Chiral Rabi model with a Stark term: lowest level of a sector

A doublet (σz = ±1, σ₊ = σ₋† = |↑⟩⟨↓|) couples to untruncated oscillators a and b. In units of a's quantum,
H = a†a + 0.5b†b − 0.25σz a†a + 0.4(aσ₊ + a†σ₋) + 0.4(b†σ₊ + bσ₋).
Enclose the lowest energy E among the states that H connects to |0,0,↑⟩ (no quanta in a, none in b).

Bounds are rounded outwards (lower ones down, upper ones up). Gaps, misses and percentage errors come from the printed numbers.

bσ₋ annihilates |0,0,↑⟩, and a†σ₋ and b†σ₊ alternately generate |0,0,↑⟩, |1,0,↓⟩, |1,1,↑⟩, |2,1,↓⟩, |2,2,↑⟩, …. In this chain d(n) = ⟨n|H|n⟩ and β(n) = ⟨n−1|H|n⟩², counting sites from 0.
|j,j,↑⟩: d(2j) = j + 0.5j − 0.25j = 1.25j, β(2j) = 0.16j.
|j+1,j,↓⟩: d(2j+1) = (j+1) + 0.5j + 0.25(j+1) = 1.75j + 1.25, β(2j+1) = 0.16(j+1).
Thus d = 0, 1.25, 1.25, 3, 2.5, 4.75, 3.75, 6.5, … and β = 0, 0.16, 0.16, 0.32, 0.32, 0.48, 0.48, 0.64, ….

For any weight q > 0, a link can lower the energy by at most qψ(n)² + (β/q)ψ(n−1)², by a completed square. So H ≥ diag R, with R(n) = d(n) − q(n) − β(n+1)/q(n+1) and q(0) = 0. The weights q(2j) = 1.25j and q(2j+1) = 1.25(j+1) give
R(2j) = 1.25j − 1.25j − 0.128 = −0.128,
R(2j+1) = 1.75j + 1.25 − 1.25(j+1) − 0.128 = 0.5j − 0.128.
So R = −0.128, −0.128, −0.128, 0.372, −0.128, … and E ≥ R(0) = −0.128.

Now keep sites 0 to 3 exact. For the tail, q(2j) = j and q(2j+1) = j+1 give
R(2j) = 1.25j − j − 0.16 = 0.25j − 0.16,
R(2j+1) = 1.75j + 1.25 − (j+1) − 0.16 = 0.75j + 0.09.
Beyond site 3, R(n) ≥ R(4) = 0.34 ≥ x = −0.128, so there the pivots of H − x, eliminated inwards by p(n) = d(n) − x − β(n+1)/p(n+1), are at least q(n). From q(4) = 2, rounding down:
p(3): 3.128 − 0.32/2 → 2.968
p(2): 1.378 − 0.32/2.968 → 1.2701
p(1): 1.378 − 0.16/1.2701 → 1.252
p(0): 0.128 − 0.16/1.252 → 0.0002
All are positive, so E ≥ −0.128. The state ψ = (50, −16, 5, −1) has Σψ² = 2782 and Σdψ² = 320 + 31.25 + 3 = 354.25, and the links subtract 2(800√0.16 + 80√0.16 + 5√0.32) ≥ 709.65, so ⟨H⟩ ≤ (354.25 − 709.65)/2782 ≤ −0.1277.

The coupling lowers the level by S = d(0) − E ≈ 0.128. Each row is a separate certificate, whose pivots keep more digits than the worked ones.
last site kept | lower (pivots) | upper (chain cut there) | gap/S | time
1 | −0.132 | −0.117 | 0.12 | 4 ms
2 | −0.1284 | −0.1269 | 0.012 | 3 ms
3 | −0.127814 | −0.127763 | 4.0e-4 | 4 ms
4 | −0.1278032 | −0.1278006 | 2.0e-5 | 3 ms
5 | −0.127802218 | −0.127802163 | 4.3e-7 | 3 ms

The bound −0.128 misses by 0.15% of S, of which 82% is ⟨R⟩ − R(0) and 18% the dropped squares. Uncertified, ⟨a†a⟩ ≈ 0.102, ⟨b†b⟩ ≈ 0.00944 and ⟨σz⟩ ≈ 0.816.

Second-order perturbation theory about site 0 gives 0 − 0.16/1.25 ≈ −0.12800, which is too low by 0.15% of S. Fourth order adds (0.16/1.25²)(0.16/1.25 − 0.16/1.25) ≈ 0, and the sum, −0.12800, is too low by 0.15% of S.

With the couplings scaled by λ, new round weights, and the miss and S taken from each row's upper bound:
λ | bound from the least R | E | its miss/S
0.25 | −0.0080000000 | [−0.0079999460, −0.0079999450] | at most about 6.9e-4%
0.5 | −0.03200000 | [−0.03199661, −0.03199660] | 0.011%
1.5 | −0.28800 | [−0.28608, −0.28607] | 0.67%
2 | −0.51200 | [−0.50335, −0.50334] | 1.7%
3 | −1.1520 | [−1.0964, −1.0963] | 5.1%